Zero-range trimers of one atom each of ¹⁷⁴Yb, ⁴⁰K and ⁷Li

One atom each of ¹⁷⁴Yb, ⁴⁰K and ⁷Li are at rest in the continuum, with orbital angular momentum L = 0. Units are such that ħ²/2m = 7/174, 7/40 and 1. The ¹⁷⁴Yb–⁴⁰K, ¹⁷⁴Yb–⁷Li and ⁴⁰K–⁷Li pairs have zero-range s-wave forces, which act only while the third particle's wave number q is below Λ = 1. The scattering length is a₁ = −50, −100, −3000, ∞, 1000, 200 or 40 for the first, with a₂ = −50 and a₃ = ∞. Enclose the trimers' energies E = −B.

Bounds and ranges are rounded outwards (lower ends down, upper ends up), with λ and each entry of Schur's maximum rounded up. Percentage excesses come from the printed bounds.

Counting levels. Below the dimer threshold, the number of levels under −B equals the number of eigenvalues above 1 of the Skorniakov–Ter-Martirosian kernel K(q, q′) on 0 < q < Λ (Birman–Schwinger). With k = ħ²/2m, a pair ij and its spectator l have kinetic energy κp² + νq², where κ = kᵢ + kⱼ and ν = kₗ + kᵢkⱼ/κ, and d(q) is the pair's inverse scattering amplitude. Passing a particle k from a pair κ to a pair κ′ contributes w/(π sin φ) times the Legendre function Q₀(z) = artanh(1/z), where sin φ = k/√(κκ′) and w counts the exchanges:
¹⁷⁴Yb–⁴⁰K has κ ≈ 0.2152 and ν ≈ 1.033, so d₁(q) = √(4.798q² + 4.646B) − 1/a₁;
¹⁷⁴Yb–⁷Li has κ = 181/174 and ν ≈ 0.2137, so d₂(q) = √(0.2054q² + (174/181)B) − 1/a₂;
⁴⁰K–⁷Li has κ = 47/40 and ν ≈ 0.1892, so d₃(q) = √(0.1610q² + (40/47)B) − 1/a₃;
w = 1 and sin φ ≈ 0.08502 give K₁₂ ≈ 3.744 Q₀[((181/174)q² + 0.2152q′² + B)/((7/87)qq′)]/√(d₁(q) d₂(q′));
w = 1 and sin φ ≈ 0.3480 give K₁₃ ≈ 0.9147 Q₀[((47/40)q² + 0.2152q′² + B)/((7/20)qq′)]/√(d₁(q) d₃(q′));
w = 1 and sin φ ≈ 0.9045 give K₂₃ ≈ 0.3519 Q₀[((47/40)q² + (181/174)q′² + B)/(2qq′)]/√(d₂(q) d₃(q′)).
K is symmetric, and its other blocks vanish. These decimals are rounded, and everything is calculated from the unrounded κ, ν and sin φ.

Scale invariance. At B = 1/a = 0 and without the cut-off, each block multiplies q^(is − 1/2) by 2w sinh(φs)/[s sin 2φ cosh(πs/2)], with q measured in units of √κ. At s = 0 these form the matrix [0, 1.0048, 1.0895; 1.0048, 0, 2.9302; 1.0895, 2.9302, 0], whose top eigenvalue is at most λ = 3.549. It falls to 1 at s₀ ∈ [1.44471, 1.44472], so when every a is infinite there is an Efimov tower, with energy ratios tending to exp(2π/s₀) ≈ 77.41. Since Q₀ is positive and falls as B grows, Schur's test rules out levels below −B if d(q) ≥ λq√(ν/κ) for all q < Λ. Take a₁ = −100. The worst q is Λ, so B ≤ max of κ(λΛ√(ν/κ) + 1/a)² − νΛ², that is of 12.0, 2.42 and 2.20.

Sharper tests. A trace of K² or K⁴ below 1 also excludes levels. For two-sided bounds, K is interpolated at n Gauss points on each of about 9 panels (more at shallower depths). Analyticity bounds the error in the Hilbert–Schmidt norm by a δ ∝ 3⁻ⁿ, and no eigenvalue moves by more. For the lowest level:
test | B ≥ | B ≤ | its excess over the best lower bound | time
Schur's test | – | 12.0 | 24351% | <0.01 s
tr K² < 1 | – | 0.0965 | 97% | 0.2 s
tr K⁴ < 1 | – | 0.0639 | 30% | 0.3 s
n = 7, δ ≈ 0.089 | 0.026 | 0.068 | 39% | 0.4 s
n = 10, δ ≈ 0.0033 | 0.0485 | 0.0497 | 1.3% | 0.4 s
n = 14, δ ≈ 4.1×10⁻⁵ | 0.049071 | 0.049086 | 0.015% | 0.5 s
n = 19, δ ≈ 1.7×10⁻⁷ | 0.04907862 | 0.04907876 | 0.00029% | 0.7 s
At that level K's largest eigenvalues in size are about 1.000, −0.842, 0.180, −0.167 and −0.163; all but the 1 are slack in the traces. The leading eigenvector is 14% ¹⁷⁴Yb–⁴⁰K, 43% ¹⁷⁴Yb–⁷Li and 43% ⁴⁰K–⁷Li. As the depth below threshold shrinks, the three highest eigenvalues rise (uncertified; the trace runs over all, unrounded):
depth | first | second | third | tr K²
5 | 0.0203 | 8.9×10⁻⁵ | 5.8×10⁻⁷ | 0.0007263
0.5 | 0.2543 | 0.0144 | 0.00125 | 0.1130
0.05 | 0.9931 | 0.1778 | 0.0454 | 1.775
0.005 | 1.731 | 0.5408 | 0.1980 | 5.793
0.0005 | 2.154 | 0.9164 | 0.4065 | 9.871
5×10⁻⁶ | 2.390 | 1.301 | 0.7216 | 14.19
5×10⁻⁸ | 2.404 | 1.351 | 0.8008 | 15.08

The spectrum, with n = 19 (14 for the last column) and up to five levels. Depths are measured from the threshold.
a₁ | threshold B | depths of the levels | any other is shallower than
−50 | 0 | [0.04887, 0.04888]; [0.0002522, 0.0002523] | 1×10⁻⁹
−100 | 0 | [0.04907, 0.04908]; [0.0002693, 0.0002694] | 1×10⁻⁹
−3000 | 0 | [0.04927, 0.04928]; [0.0002896, 0.0002897] | 1×10⁻⁹
∞ | 0 | [0.04928, 0.04929]; [0.0002904, 0.0002905] | 1×10⁻⁹
1000 | 2.152×10⁻⁷ | [0.04930, 0.04931]; [0.0002925, 0.0002926] | 1×10⁻⁹
200 | 5.381×10⁻⁶ | [0.04938, 0.04939]; [0.0002974, 0.0002975] | 1×10⁻⁹
40 | 0.0001345 | [0.04967, 0.04968]; [0.0002386, 0.0002388] | 1×10⁻⁸